Seven quantum particles joined as a network of 13 bonds: bounds from springs

Seven distinguishable particles of mass 1 move in the two-dimensional continuum at zero total momentum. They are bonded along 12, 13, 14, 15, 16, 25, 26, 27, 34, 36, 45, 56, 67, and H = Σpᵢ²/2mᵢ + Σ_bonds v(r), with ħ = 1. Bound the ground-state energy E for v = −1/r and v = r.

Bounds are rounded outwards (lower ones down, upper ones up), and the constants in their formulas in the safe direction. Percentages come from the printed numbers.

If the kinetic energy is at least Σap², with each p conjugate to its bond, then E is at least the sum of the lowest levels e(a) of ap² + v. The naive split divides each particle's 1/2m equally among its bonds. Any springs kr²/2 on the bonds give a split that wastes nothing: if their ground state has ⟨r²⟩ = D on a bond, then a = kD²/2 and p = Σₗ⟨rₗ·r⟩pₗ/⟨r²⟩ (optimized Hall–Post). In the tables D, a and e are rounded down in turn, and sums count each bond of a row. For k = 1 the normal modes' z = ω² solve (z − 6)(z⁵ − 20z⁴ + 153z³ − 556z² + 951z − 602) = 0, and are 1.56, 3.13, 3.68, 5.26, 6, 6.37, so Σω = ΣD ≈ 12.20.
bonds | naive a | D | a
12 | 1/10 + 1/8 = 9/40 | 0.894914 | 0.400435
13 | 1/10 + 1/6 = 4/15 | 0.930825 | 0.433217
14 | 1/10 + 1/6 = 4/15 | 0.931429 | 0.433779
15 | 1/10 + 1/8 = 9/40 | 0.864218 | 0.373436
16 | 1/10 + 1/10 = 1/5 | 0.837093 | 0.350362
25 | 1/8 + 1/8 = 1/4 | 0.922747 | 0.425731
26 | 1/8 + 1/10 = 9/40 | 0.865221 | 0.374303
27 | 1/8 + 1/4 = 3/8 | 1.063466 | 0.565479
34 | 1/6 + 1/6 = 1/3 | 1.019263 | 0.519448
36 | 1/6 + 1/10 = 4/15 | 0.962524 | 0.463226
45 | 1/6 + 1/8 = 7/24 | 0.983751 | 0.483883
56 | 1/8 + 1/10 = 9/40 | 0.882809 | 0.389675
67 | 1/10 + 1/4 = 7/20 | 1.045144 | 0.546162

For v = −1/r, scaling gives e(a) = −1/a. The best springs obey k ∝ 1/D^(3/2), solved by iteration (0.06 s) and rounded.
bond | naive e | e at k = 1 | tuned k | D | a | e
12 | −4.445 | −2.498 | 0.88 | 0.9704 | 0.4143 | −2.414
13 | −3.750 | −2.309 | 0.76 | 1.0708 | 0.4357 | −2.296
14 | −3.750 | −2.306 | 0.75 | 1.0785 | 0.4361 | −2.294
15 | −4.445 | −2.678 | 0.95 | 0.9247 | 0.4061 | −2.463
16 | −5.000 | −2.855 | 1 | 0.8933 | 0.3989 | −2.507
25 | −4.000 | −2.349 | 0.83 | 1.0121 | 0.4251 | −2.353
26 | −4.445 | −2.672 | 0.9 | 0.9595 | 0.4142 | −2.415
27 | −2.667 | −1.769 | 0.5 | 1.4240 | 0.5069 | −1.973
34 | −3.000 | −1.926 | 0.61 | 1.2428 | 0.4710 | −2.124
36 | −3.750 | −2.159 | 0.72 | 1.1130 | 0.4459 | −2.243
45 | −3.429 | −2.067 | 0.69 | 1.1459 | 0.4530 | −2.208
56 | −4.445 | −2.567 | 0.9 | 0.9552 | 0.4105 | −2.437
67 | −2.858 | −1.831 | 0.51 | 1.3936 | 0.4952 | −2.020
Summing over bonds gives E ≥ −49.984 (naive), −29.986 (k = 1) and −29.747 (tuned k). Parabolas α + 1.97 kr²/2 that touch v lie above it, so envelope theory gives Σα + Σω ≤ −22.289 + 10.585 × √1.97, and E ≤ −7.432. A Gaussian with variances sD has ⟨H⟩ ≤ 2.6463/s − 15.722/√s, so E ≤ −23.351 at s = 0.113. Write it as exp(−ρ²/4s). Any function of this hyperradius ρ sees at most −0.88210∇² − 50.973/ρ in 12 dimensions, the operator that reproduces those terms, so E ≤ −24.343.
Thus −29.747 ≤ E ≤ −24.343. Relative to the best upper bound, the three splits fall short by 105%, 23% and 22%, and the envelope misses by 69%. Tuning the springs closes 4% of the gap left at k = 1.

For v = r, scaling gives e(a) ≥ 1.73721 a^(1/3). The best springs obey k ∝ 1/√D, solved by iteration (0.06 s) and rounded.
bond | naive e | e at k = 1 | tuned k | D | a | e
12 | 1.056 | 1.28045 | 0.96 | 0.914525 | 0.401450 | 1.28153
13 | 1.118 | 1.31448 | 0.94 | 0.962150 | 0.435094 | 1.31637
14 | 1.118 | 1.31504 | 0.94 | 0.963773 | 0.436563 | 1.31785
15 | 1.056 | 1.25100 | 0.98 | 0.881079 | 0.380387 | 1.25871
16 | 1.015 | 1.22468 | 1 | 0.851211 | 0.362280 | 1.23841
25 | 1.094 | 1.30686 | 0.95 | 0.945809 | 0.424913 | 1.30602
26 | 1.056 | 1.25196 | 0.98 | 0.886758 | 0.385306 | 1.26411
27 | 1.252 | 1.43656 | 0.87 | 1.127298 | 0.552798 | 1.42574
34 | 1.204 | 1.39647 | 0.89 | 1.068565 | 0.508114 | 1.38624
36 | 1.118 | 1.34415 | 0.92 | 0.997303 | 0.457522 | 1.33861
45 | 1.152 | 1.36384 | 0.91 | 1.021999 | 0.475239 | 1.35567
56 | 1.056 | 1.26887 | 0.97 | 0.901602 | 0.394249 | 1.27382
67 | 1.224 | 1.42001 | 0.88 | 1.105267 | 0.537510 | 1.41247
Summing over bonds gives E ≥ 14.519 (naive), 17.17437 (k = 1) and 17.17555 (tuned k). Parabolas α + 1.11 kr²/2 that touch v lie above it, so envelope theory gives Σα + Σω ≤ 6.257 + 11.798 × √1.11, and E ≤ 18.687. A Gaussian with variances sD has ⟨H⟩ ≤ 2.9493/s + 16.043 √s, so E ≤ 17.240 at s = 0.513. Functions of its hyperradius see at most −0.98310∇² + 4.7286 ρ in 12 dimensions, so E ≤ 17.225.
Thus 17.17555 ≤ E ≤ 17.225. Relative to the best upper bound, the three splits fall short by 16%, 0.29% and 0.29%, and the envelope misses by 8.5%. Tuning the springs closes 2% of the gap left at k = 1.